Glauber dynamics of the Ising antiferromagnet on the breathing pyrochlore lattice

Every site of the breathing pyrochlore lattice (each site has 3 up-tetrahedron bonds and 3 down-tetrahedron bonds) has a spin + or −. A configuration's weight has a factor 3/4 per up-tetrahedron bond with equal spins and 2/3 per down-tetrahedron bond with equal spins. At rate 1 each site is redrawn given the rest. Bound the generator's least nonzero decay rate Δ, for all large periodic systems whose sides are multiples of 6 cells.

All bounds and ranges are rounded outwards (lower limits down, upper ones up). The percentage width comes from the printed bounds.

Dobrushin's bound. A one-site difference between two coupled copies heals at rate 1. It spreads to a neighbour no faster than its influence, the total variation by which it changes that neighbour's law. So Δ ≥ 1 − Σ influence. Throughout, outside neighbours are treated as independent, even if shared or adjacent, which only adds cases. A site's law, as one neighbour (the partner) changes, with one row for each value of its odds:
other neighbours | odds +:− without the partner | P(+) if the partner is +, − | influence (decimals rounded up)
up-tetrahedron bond (largest only):
up-tetrahedron ++, down-tetrahedron ++− | 3:8 | 9/41, 1/3 | 14/123
up-tetrahedron ++, down-tetrahedron +−− | 27:32 | 81/209, 9/17 | 504/3553
up-tetrahedron ++, down-tetrahedron −−− | 243:128 | 729/1241, 81/113 | 0.1294
up-tetrahedron +−, down-tetrahedron ++− | 2:3 | 1/3, 8/17 | 7/51
up-tetrahedron +−, down-tetrahedron +−− | 3:2 | 9/17, 2/3 | 7/51
up-tetrahedron −−, down-tetrahedron +++ | 128:243 | 32/113, 512/1241 | 0.1294
up-tetrahedron −−, down-tetrahedron ++− | 32:27 | 8/17, 128/209 | 504/3553
up-tetrahedron −−, down-tetrahedron +−− | 8:3 | 2/3, 32/41 | 14/123
down-tetrahedron bond (largest only):
up-tetrahedron +++, down-tetrahedron +− | 27:64 | 9/41, 81/209 | 1440/8569
up-tetrahedron +++, down-tetrahedron −− | 243:256 | 81/209, 729/1241 | 0.1999
up-tetrahedron ++−, down-tetrahedron +− | 3:4 | 1/3, 9/17 | 10/51
up-tetrahedron ++−, down-tetrahedron −− | 27:16 | 9/17, 81/113 | 360/1921
up-tetrahedron +−−, down-tetrahedron ++ | 16:27 | 32/113, 8/17 | 360/1921
up-tetrahedron +−−, down-tetrahedron +− | 4:3 | 8/17, 2/3 | 10/51
up-tetrahedron −−−, down-tetrahedron ++ | 256:243 | 512/1241, 128/209 | 0.1999
up-tetrahedron −−−, down-tetrahedron +− | 64:27 | 128/209, 32/41 | 1440/8569
With the largest influences rounded up, 1 − (3·0.1419 + 3·0.1999) is about −0.025, so it fails.

Pairs. Minus the generator is a sum H of projectors hₓ = 1 − (conditional average over site x), which commute unless adjacent, so H² ≥ H + Σ{h,h′} over bonds. Also {h,h′} ≥ −c(h + h′), with c the two sites' maximal correlation given the rest. The largest distinct values:
bond | their odds without each other | joint weights | c²
up-tetrahedron | 27:32, 27:32 | [[729,1152], [1152,1024]] | 580608²/(1881·2176·1881·2176) = 0.02012
down-tetrahedron | 243:256, 243:256 | [[59049,93312], [93312,65536]] | 0.03995
So the largest c on each bond equals the largest influence, and this gains nothing on Dobrushin.

The coefficient of h may depend on the other sites, which h leaves alone. An exact check shows {h,h′} + ah + a′h′ ≥ 0 with these a, listed by the site's odds without its partner, for partner +, −:
up-tetrahedron bond: 1:6 → 0.082, 0.07; 3:8 → 0.128, 0.11; 27:32 → 0.15, 0.137; 243:128 → 0.133, 0.129; 8:27 → 0.108, 0.101; 2:3 → 0.141, 0.136; 3:2 → 0.136, 0.141; 27:8 → 0.101, 0.108; 128:243 → 0.129, 0.133; 32:27 → 0.137, 0.15; 8:3 → 0.11, 0.128; 6:1 → 0.07, 0.082
down-tetrahedron bond: 3:16 → 0.236, 0.091; 27:64 → 0.239, 0.143; 243:256 → 0.216, 0.185; 27:16 → 0.177, 0.208; 16:27 → 0.208, 0.177; 4:3 → 0.184, 0.215; 256:243 → 0.185, 0.216; 64:27 → 0.143, 0.239; 16:3 → 0.091, 0.236; 1:3 → 0.223, 0.133; 3:4 → 0.215, 0.184; 3:1 → 0.133, 0.223
Over its bonds, a site's a add up, for example, to 3·0.15 + 2·0.143 + 0.216 = 0.952 amid up-tetrahedron +++, down-tetrahedron +−−; 0.11 + 2·0.141 + 0.133 + 2·0.215 = 0.955 amid up-tetrahedron ++−, down-tetrahedron ++−; 0.137 + 2·0.136 + 0.177 + 2·0.184 = 0.954 amid up-tetrahedron ++−, down-tetrahedron +−−; 0.129 + 2·0.101 + 3·0.208 = 0.955 amid up-tetrahedron ++−, down-tetrahedron −−−; 2·0.101 + 0.129 + 3·0.208 = 0.955 amid up-tetrahedron +−−, down-tetrahedron +++; 2·0.136 + 0.137 + 0.177 + 2·0.184 = 0.954 amid up-tetrahedron +−−, down-tetrahedron ++−; 2·0.141 + 0.11 + 2·0.215 + 0.133 = 0.955 amid up-tetrahedron +−−, down-tetrahedron +−−. The largest possible sum is 0.955, so Δ ≥ 0.045.

Clusters. A semidefinite program shares the products in H² among the bonds and the connected sets of k sites, so that each set's Σb{h,h′} + Σah is ≥ 0 for every boundary. Then Δ ≥ 1 − Σa, summed over the sets that contain a site.
k | shapes | boundary cases | Δ ≥ (each a constant) | Δ ≥ (each a depends on the neighbours) | unknowns in the latter | seconds
2 | 2 | 156 | fails (≈ −0.025) | 0.0496 | 48 | 0.06
3 | 3 | 1692 | 0.497 | 0.518 | 185 | 3
Without the positive products of non-neighbours, k = 3 gives 0.518.

Upper bound. Δ ≤ ⟨H²⟩/⟨H⟩ for any test function. Take Σεₓuₓ, with u = 1, −1 on +, − and ε having phases in multiples of π/3 whose differences have mean cosine −1/3 on up-tetrahedron bonds and −1/3 on down-tetrahedron bonds (averaging over the pattern's symmetric images gives every such bond that mean). With dₓ = hₓuₓ, the ratio is 1 + 2Σ_bonds Re(ε*ε′)⟨dd′⟩/Σ_sites |ε|²⟨d²⟩. Each average lies between its extremes over all boundary conditions of a surrounding patch:
patch | ⟨d²⟩ | ⟨dd′⟩ up-tetrahedron | ⟨dd′⟩ down-tetrahedron | Δ ≤
10 sites (0.03 s) | 0.813 to 0.899 | 0.098 to 0.117 | 0.138 to 0.166 | 0.738
14 sites (0.06 s) | 0.833 to 0.897 | 0.102 to 0.117 | 0.141 to 0.165 | 0.730
20 sites (0.8 s) | 0.857 to 0.892 | 0.106 to 0.116 | 0.147 to 0.165 | 0.717
Per cell, the last is 1 + (−4·0.106 − 4·0.147)/(4·0.892). So 0.518 ≤ Δ ≤ 0.717, a width of 28% of the upper bound.